A strict-correlation bound on the ground state of three electrons hopping on 8 sites of a simple cubic lattice

A finite lattice model has three spin-polarized electrons, at most one per site. The sites are A (1,0,0), B (1,1,0), C (0,1,1), D (1,1,1), E (2,1,1), F (1,2,1), G (1,1,2), H (2,1,2). The Coulomb pair energy 100/r is rounded to w = 100, 71, 58, 50, 45, 41 at squared distances r² = 1, 2, 3, 4, 5, 6. An attraction −w to C (−140 on the site itself) gives the rounded site energies v = A −58, B −71, C −140, D −100, E −50, F −71, G −71, H −45. With n_i counting the particles on site i, the Hamiltonian is Ĥ = T + Σ v_i n_i + W, where W is the total repulsion and T hops with amplitude −t = −50 along the bonds AB, BD, CD, DE, DF, DG, EH, GH. E₀ is its lowest eigenvalue.

Bounds are rounded outwards (lower ones down, upper ones up). Gaps come from the printed numbers.

The pair energies are
    B  C   D   E   F   G   H
A 100 58  71  58  45  45  41
B     71 100  71  71  50  45
C        100  50  71  71  45
D            100 100 100  71
E                 71  71 100
F                     71  58
G                        100

Upper bounds. Without hopping, the best configuration (list of occupied sites) is ACH, with repulsion 58 + 41 + 45 = 144 and site energy −243, so E₀ ≤ −99. A trial vector from diagonalizing 56 states gives E₀ ≤ −265.94, with ⟨n⟩ = A 0.45, B 0.46, C 0.83, D 0.31, E 0.19, F 0.05, G 0.28, H 0.43. Gaps are relative to the 166.94 that hopping gains.

Lower bounds. For any potential u, Ĥ = (T + Σ (v_i + u_i) n_i) + (W − Σ u_i n_i). The first part describes free fermions, and is at least the sum of its lowest filled levels, which are rounded down here. The second is classical, and is at least its minimum over the 56 configurations.
1. Take u = 0. The filled levels sum to −212.86 − 133.89 − 118.02 = −464.77. The classical minimum is 144, at ACH (tied with AFH). So E₀ ≥ −320.77 (gap 33%).
2. Take u = −v, which leaves bare hopping. The filled levels sum to −124.06 − 58.51 − 34.45 = −217.02. The classical minimum is 144 − 243 = −99, at ACH. So E₀ ≥ −316.02 (gap 30%).
3. Take the mean field of the trial occupations, Σ_{j≠i} w_ij ⟨n_j⟩, rounded and shifted: u = (18, 43, 0, 101, 56, 59, 51, 6). The filled levels sum to −167.67 − 113.24 − 87.97 = −368.88. The classical minimum is 161 − 128 = 33, at AFG. So E₀ ≥ −335.88 (gap 42%).
4. Maximize over u, which is Kohn–Sham theory with the strictly correlated functional, and round: u = (13, 34, 46, 89, 26, 33, 31, 0). The filled levels sum to −157.92 − 103.26 − 92.00 = −353.18. The classical minimum is 229 − 148 = 81, at ACD (tied with ACE, ADF, ADH, BCG, BCH and CDH). So E₀ ≥ −272.18 (gap 3.7%).

Before u is rounded, mixtures of the free ground states and of the classical minima share one density, A 0.43, B 0.47, C 0.79, D 0.33, E 0.20, F 0.06, G 0.28, H 0.44 (uncertified). The determinant of the filled levels is itself a trial state, with energy at most −265.0. The gap of 6.24 has two sources: the trial vector lies 0.71 above step 4's sum of levels and 5.53 above its classical minimum. Eight of the vector's likeliest configurations are
configuration | repulsion W | Σu | W − Σu above its minimum | probability
BCH | 71 + 45 + 45 = 161 | 80 | 0 | 0.156
ACH | 58 + 41 + 45 = 144 | 59 | 4 | 0.123
BCG | 71 + 50 + 71 = 192 | 111 | 0 | 0.111
ACG | 58 + 45 + 71 = 174 | 90 | 3 | 0.097
BCE | 71 + 71 + 50 = 192 | 106 | 5 | 0.073
ACE | 58 + 58 + 50 = 166 | 85 | 0 | 0.068
ACD | 58 + 71 + 100 = 229 | 148 | 0 | 0.053
CDH | 100 + 45 + 71 = 216 | 135 | 0 | 0.045

Changing the hopping, with u optimized anew and each gap relative to that hopping's gain:
t | E₀ ≥, with u = 0 | E₀ ≥, best u | E₀ ≤ | gap
2 | −167.8 | −100.9491 | −100.9128 | 1.9%
5 | −171.4 | −107.636 | −107.274 | 4.4%
20 | −211.7 | −156.73 | −153.55 | 5.8%
50 | −320.8 | −272.18 | −265.94 | 3.7%
200 | −949.8 | −906.25 | −896.31 | 1.2%